Bound states of a network with six attractive vertices and three leads

The wires are BE, CF, CH, DE, DG of length 1; AD, BC of length 2; AB, FH of length 3. Half-infinite leads start at A (two of them) and H. A continuous ψ has the energy ∫ψ′² + Σαψ(vertex)², with α = −3/2 at F and G; α = −1 at A and B; α = −1/2 at D and E; α = 0 at C and H. Count the levels λ = −κ² below the continuum, and bound them.

Bounds on λ and κ are rounded outwards (lower ones down, upper ones up), and for the supersolution κ coth κℓ is rounded down and κ/sinh κℓ up. Percentages and factors come from the printed bounds, and are rounded up.

For given vertex values, named after the vertices, the least energy is approached with ψ linear on the wires and nearly constant on the leads:

−A²/6 + 5B²/6 + 5C²/2 + 2D² + 3E²/2 − F²/6 − G²/2 + 4H²/3 − 2AB/3 − AD − BC − 2BE − 2CF − 2CH − 2DE − 2DG − 2FH/3
= −(1/2)(G + 2D)² − (1/6)(A + 2B + 3D)² + (11/2)(D + 2B/11 − 2E/11)² + (29/22)(E − 18B/29)² + (47/58)(B − 29C/47)² + (103/47)(C − 47F/103 − 47H/103)² − (385/618)(F + 488H/385)² + (723/385)H².

With three negative squares, there are exactly three negative levels.

Cutting every wire at its midpoint lowers all levels, and forcing ψ = 0 at a vertex's neighbours raises the lowest. Either way, each attractive vertex is left at the centre of a star, whose κ solves one equation.

vertex | cut star | pinned star
A | κ[2 + tanh(κ) + tanh(3κ/2)] = 1, κ ≤ 0.354 | κ[2 + coth(2κ) + coth(3κ)] = 1, κ ≥ 0.0782
B | κ[tanh(κ/2) + tanh(κ) + tanh(3κ/2)] = 1, κ ≤ 0.627 | unbound: Σ1/ℓ = 11/6 ≥ 1
D | κ[2 tanh(κ/2) + tanh(κ)] = 1/2, κ ≤ 0.514 | unbound: Σ1/ℓ = 5/2 ≥ 1/2
E | κ[2 tanh(κ/2)] = 1/2, κ ≤ 0.723 | unbound: Σ1/ℓ = 2 ≥ 1/2
F | κ[tanh(κ/2) + tanh(3κ/2)] = 3/2, κ ≤ 1.065 | κ[coth(κ) + coth(3κ)] = 3/2, κ ≥ 0.363
G | κ[tanh(κ/2)] = 3/2, κ ≤ 1.981 | κ[coth(κ)] = 3/2, κ ≥ 1.28

So −3.93 ≤ λ₁ ≤ −1.63.

For given vertex values, the least energy plus κ²∫ψ² is a quadratic form. Its matrix Q has the diagonal α + κ×(leads) + Σκ coth κℓ and the off-diagonals −κ/sinh κℓ. At κ = 1.47, (κ coth κℓ, κ/sinh κℓ) is (1.634, 0.714) for ℓ = 1; (1.478, 0.156) for ℓ = 2; (1.470, 0.036) for ℓ = 3. Rounded down and applied to (1, 1, 1, 9, 3, 1, 50, 1), Q gives

A: 4.888×1 − 0.036×1 − 0.156×9 = 3.448
B: 3.582×1 − 0.036×1 − 0.156×1 − 0.714×3 = 1.248
C: 4.746×1 − 0.156×1 − 0.714×(1 + 1) = 3.162
D: 4.246×9 − 0.156×1 − 0.714×(3 + 50) = 0.216
E: 2.768×3 − 0.714×(1 + 9) = 1.164
F: 1.604×1 − 0.714×1 − 0.036×1 = 0.854
G: 0.134×50 − 0.714×9 = 0.274
H: 4.574×1 − 0.714×1 − 0.036×1 = 3.824

Such a positive vector with no negative row (a supersolution) makes Q positive semidefinite, so λ₁ ≥ −2.1609. In general Q has one negative pivot for each level below −κ². Take the pivots from A to H.

At κ = 1.462 they are 4.86, 3.56, 4.72, 4.22, 2.49, 1.48, 0.00055, 4.43, and at 1.461 the negative one is G's −0.00041, so −2.1375 ≤ λ₁ ≤ −2.1345.
At κ = 0.699 they are 1.91, 1.65, 3.02, 2.53, 0.936, 0.092, −0.811, 0.016, and at 0.698 the negative ones are G's −0.81 and H's −0.034, so −0.4887 ≤ λ₂ ≤ −0.4872.
At κ = 0.303 they are 0.586, 0.866, 2.36, 1.67, −0.660, −0.356, 0.015, 0.203, and at 0.302 the negative ones are E's −0.67, F's −0.36 and H's −8.4, so −0.09181 ≤ λ₃ ≤ −0.09120.

Against those upper bounds, κ² of the deepest cut stars overstates the binding energies by at most 84%, a factor of 2.4 and a factor of 5.8, and the supersolution, with κ set just above the numerical ground state's, overstates the first by at most 1.3%.